Building the Kantorovich potential of four electrons on 9 sites of a diamond lattice

A finite lattice model has four electrons, at most one per site. With coordinates in units of 1/√3, the sites are A (1,0,0), B (3,2,0), C (2,1,1), D (1,2,2), E (3,4,2), F (0,1,3), G (2,3,3), H (3,2,4), J (2,1,5). The softened Coulomb pair energy 500/√(r² + 9) is rounded to w = 158, 146, 140, 132, 128, 121, 118 at squared distances r² = 1, 8/3, 11/3, 16/3, 19/3, 8, 9. The mean occupations are ρ = A 0.2, B 0.2, C 0.3, D 0.4, E 0.3, F 0.5, G 0.5, H 0.7, J 0.9. A plan is a mixture of configurations (lists of occupied sites) with these means, and V is the least mean repulsion of any plan. No quantum state with these occupations has less.

The pair energies are
    B   C   D   E   F   G   H   J
A 146 158 146 121 140 128 121 118
B     158 146 146 128 140 132 118
C         158 140 146 146 140 132
D             146 158 158 146 140
E                 128 158 146 128
F                     146 140 146
G                         158 146
H                             158

Given any potential u on the sites, call a configuration's repulsion minus its sum of u its net energy. If c is the lowest of the 126 net energies, averaging gives V ≥ c + Σ u_i ρ_i. Start from the potential of ρ less the one unit of charge nearest the site (its own first), rounded: u = A 376, B 391, C 421, D 441, E 406, F 424, G 444, H 439, J 422. The lowest is BFGJ, with c = 824 − 391 − 424 − 444 − 422 = −857, so V ≥ −857 + 1699 = 842.

If every lowest configuration has at most k electrons in a set S, but ρ(S) > k, raising u on S by δ gains δ(ρ(S) − k), until a fuller configuration ties. Each step scans many sets for an S with a large gain. It lists the configurations that are lowest, then one that ties with them soonest and its present net energy.
1. S = CDEGHJ has ρ = 3.1 but gets 2 from BFGJ. BDHJ has 3 there, at 840 − 391 − 441 − 439 − 422 = −853, so δ = 4. Now u = (376, 391, 425, 445, 410, 424, 448, 443, 426), c = −865, V ≥ 846.4.
2. S = DEFGHJ has ρ = 3.3 but gets 3 from BDHJ, BFGJ, CDHJ, CEFJ. DEHJ has 4 there, at 864 − 445 − 410 − 443 − 426 = −860, so δ = 5. Now u = (376, 391, 425, 450, 415, 429, 453, 448, 431), c = −880, V ≥ 847.9.
3. S = AFH has ρ = 1.4 but gets 1 from BDHJ, BFGJ, CDHJ, CEFJ, DEHJ. AGHJ has 2 there, at 829 − 376 − 453 − 448 − 431 = −879, so δ = 1. Now u = (377, 391, 425, 450, 415, 430, 453, 449, 431), c = −881, V ≥ 848.3.
4. S = FHJ has ρ = 2.1 but gets 2 from AGHJ, BDHJ, BFGJ, CDHJ, CEFJ, CFGH, DEHJ. BFHJ has 3 there, at 822 − 391 − 430 − 449 − 431 = −879, so δ = 2. Now u = (377, 391, 425, 450, 415, 432, 453, 451, 433), c = −885, V ≥ 848.5.
5. S = ADF has ρ = 1.1 but gets 1 from AGHJ, BDHJ, BFGJ, BFHJ, CDHJ, CEFJ, CFGH, DEHJ, EFHJ. DEFH has 2 there, at 864 − 450 − 415 − 432 − 451 = −884, so δ = 1. Now u = (378, 391, 425, 451, 415, 433, 453, 451, 433), c = −886, V ≥ 848.6.

The lowest configurations can now be mixed into ρ, and such a plan attains the bound:
probability | configuration | repulsion | sum of u
0.2 | AGHJ | 128 + 121 + 118 + 158 + 146 + 158 = 829 | 1715
0.2 | BFGJ | 128 + 140 + 118 + 146 + 146 + 146 = 824 | 1710
0.2 | CDHJ | 158 + 140 + 132 + 146 + 140 + 158 = 874 | 1760
0.1 | CFGH | 146 + 146 + 140 + 146 + 140 + 158 = 876 | 1762
0.1 | DEFJ | 146 + 158 + 140 + 128 + 128 + 146 = 846 | 1732
0.1 | DEHJ | 146 + 146 + 140 + 146 + 128 + 158 = 864 | 1750
0.1 | EFHJ | 128 + 146 + 128 + 140 + 146 + 158 = 846 | 1732
Hence V = 0.2·829 + 0.2·824 + 0.2·874 + 0.1·876 + 0.1·846 + 0.1·864 + 0.1·846 = 848.6, which is 139.34 below the mean field, Σ_{i<j} w_ij ρ_i ρ_j = 987.94. Relative to that 139.34, the gap was 4.7% initially, 1.6% after step 1, 0.22% after step 3 and 0.072% after step 4.